TM gap above band 3 of a hexagonal photonic crystal of round rods, with plane group p3

Light in the plane of an infinite crystal obeys −∇²E = (2πν)² εE, for the field perpendicular to the plane, where ν is 1 over the vacuum wavelength. The cell is spanned by two unit vectors 120° apart. With centres in fractional coordinates, ε = 9 in discs of radius 0.13 centred at (0, 3/4), (1/4, 1/4) and (3/4, 0); ε = 9 in a disc of radius 0.1 centred at (2/3, 1/3); and ε = 2 elsewhere. Bound max ν₃(k) and min ν₄(k) over the Brillouin zone.

Bounds, including that on |k|, are rounded outwards (lower ones down, upper ones up). So are the percentages that bound gap/midgap, which come from the printed bounds on ν.

Wave vectors are listed in the reciprocal basis, so exp(2πi G·r) is periodic for integers G = (h, j), and |G|² = (4/3)[h² + hj + j²]. The discs fill f = 3×π×0.13²/(√3/2) ≈ 0.1839 and π×0.1²/(√3/2) ≈ 0.03628 of the cell. So ε has mean 3.541 and Fourier coefficients 7 × Σ f F S, where F = 2J₁(x)/x at x = 2π|G| × radius, and S is the mean of exp(−2πi G·r) over the centres. These are the first few, with each entry calculated from unrounded values:

G | G² | x | F | S | coefficient
(1, 0) | 4/3 | 0.94, 0.73 | 0.893, 0.936 | 0.333, −0.5 + 0.866i | 0.264 + 0.206i
(1, 1) | 4 | 1.63, 1.26 | 0.702, 0.815 | −0.333 + 0.667i, 1 | −0.094 + 0.602i
(2, 0) | 16/3 | 1.89, 1.45 | 0.616, 0.759 | −0.333, −0.5 − 0.866i | −0.361 − 0.167i
(1, 2) | 28/3 | 2.50, 1.92 | 0.399, 0.605 | −0.333 + 0.667i, −0.5 − 0.866i | −0.248 + 0.210i
(2, 1) | 28/3 | 2.50, 1.92 | 0.399, 0.605 | −0.333 + 0.667i, −0.5 + 0.866i | −0.248 + 0.476i
(3, 0) | 12 | 2.83, 2.18 | 0.283, 0.514 | 0.333, 1 | 0.252
(2, 2) | 16 | 3.27, 2.51 | 0.143, 0.393 | −0.333, 1 | 0.038

Write [g] for a function's matrix in the kept plane waves. Ritz's method, with [ε], gives upper bounds. By Cauchy–Schwarz, multiplication by a positive g is at least the operator that is [1/g]⁻¹ on those waves and 0 on the rest. Apply that to g = c − ε, with a constant c > 9. The omitted waves then decouple and see ε = c. So replacing [ε] by c − [1/g]⁻¹ gives lower bounds, so long as each omitted wave has |k + G|² ≥ cν².

Symmetry and time reversal leave 1/6 of the zone, a triangle with corners Γ = (0, 0), K′ = (2/3, −1/3) and K = (1/3, 1/3). There |k| ≤ 0.667, so c = (least omitted |G| − 0.667)²/0.64², rounded down, serves up to ν = 0.64. Where a coarse search puts the edges:

waves | next G² | c | ν₃ at Γ | ν₄ at Γ | time
13 | 16/3 | 6.58 | ≤ 0.517, no lower bound | ≤ 0.568, no lower bound | 5 ms
43 | 52/3 | 29.8 | [0.4944, 0.5003] | [0.5447, 0.5544] | 14 ms
121 | 48 | 95.7 | [0.4986, 0.4997] | [0.5510, 0.5526] | 69 ms
349 | 388/3 | 279 | [0.49933, 0.49952] | [0.55197, 0.55225] | 1.1 s

With 349 waves, the symmetry points and corners have:

k | vacuum ν² | ν₃ | ν₄
Γ | 0, 4/3 (×6) | [0.499, 0.500] | [0.551, 0.553]
M = (1/2, 0) | 1/3 (×2), 1 (×2) | [0.466, 0.467] | [0.554, 0.555]
K′ | 4/9 (×3), 16/9 (×3) | [0.373, 0.374] | [0.596, 0.598]

The quadratic form is convex in k. So on a triangle, the top Ritz value in the centre's three lowest states is greatest at a corner, and bounds ν₃ from above. Five triangles give ν₃ ≤ 0.5301:

corners | its ν there
Γ, (1/3, −1/6), (1/6, 1/6) | 0.5301, 0.4907, 0.4907
(1/6, 1/6), (1/3, −1/6), (1/3, 1/12) | 0.4737, 0.5055, 0.4650
(1/6, 1/6), (1/3, 1/12), K | 0.4600, 0.4651, 0.3787
(1/3, −1/6), (1/2, 0), K | 0.5288, 0.4726, 0.4240
(1/3, −1/6), K′, (1/2, 0) | 0.4616, 0.3794, 0.4923

For ν₄, take the lower-bound form, replace it by its tangent in k at the centre, and add a large penalty, of rank three, on its own three lowest states there. The least eigenvalue is then at most ν₄², and concave in k, so it's least at a corner. Five triangles give ν₄ ≥ 0.5212, as the worst cell keeps the better bound that the same test gave on a larger cell, from which it was cut:

corners | its ν there | bound kept from a larger cell
Γ, (1/3, −1/6), (1/6, 1/6) | 0.5343, 0.5495, 0.5457 | –
(1/6, 1/6), (1/3, −1/6), K | 0.5696, 0.4930, 0.5768 | 0.5212 on Γ, (1/3, −1/6), K
(1/3, −1/6), (1/2, 0), (1/3, 1/12) | 0.5547, 0.5478, 0.5463 | –
(1/3, −1/6), K′, (1/2, 0) | 0.5647, 0.5900, 0.5284 | –
(1/3, 1/12), (1/2, 0), K | 0.5611, 0.5351, 0.5882 | –

Now bisect the worst cell repeatedly, each half keeping its parent's bound if that is better.

triangles | max ν₃ ≤ | min ν₄ ≥ | gap/midgap ≥ | time
1 + 1 | 0.5688 | 0.5081 | not proved | 0.3 s
5 + 5 | 0.5301 | 0.5212 | not proved | 1.9 s
20 + 20 | 0.4999 | 0.5453 | 8.6% | 7.2 s
80 + 80 | 0.4996 | 0.5519 | 9.9% | 27 s

So 0.4996 < ν < 0.5519 has no TM mode. Conversely ν₃ ≥ 0.49933 at Γ and ν₄ ≤ 0.55225 there too, which encloses both edges and limits the ratio to 10.1%. Before rounding, the cutoff's uncertainty in those two levels makes up nearly all of the enclosures' combined width. Those two Ritz states hold 84% and 75% of their electric energy where ε = 9.

TE modes fill this gap: band 2 runs from below 0.365 at M = (1/2, 0) to above 0.639 at Γ.

With 151 waves and other sizes:

radius | max ν₃ | min ν₄
0.115, 0.085 | [0.525, 0.527] | [0.584, 0.587]
0.125, 0.095 | [0.506, 0.509] | [0.562, 0.565]
0.135, 0.105 | [0.490, 0.492] | [0.539, 0.541]
0.145, 0.115 | [0.475, 0.477] | [0.517, 0.520]

Raising ε anywhere lowers every frequency, so 0.509 < ν < 0.539 stays free of TM modes even if each radius errs independently by up to 0.005.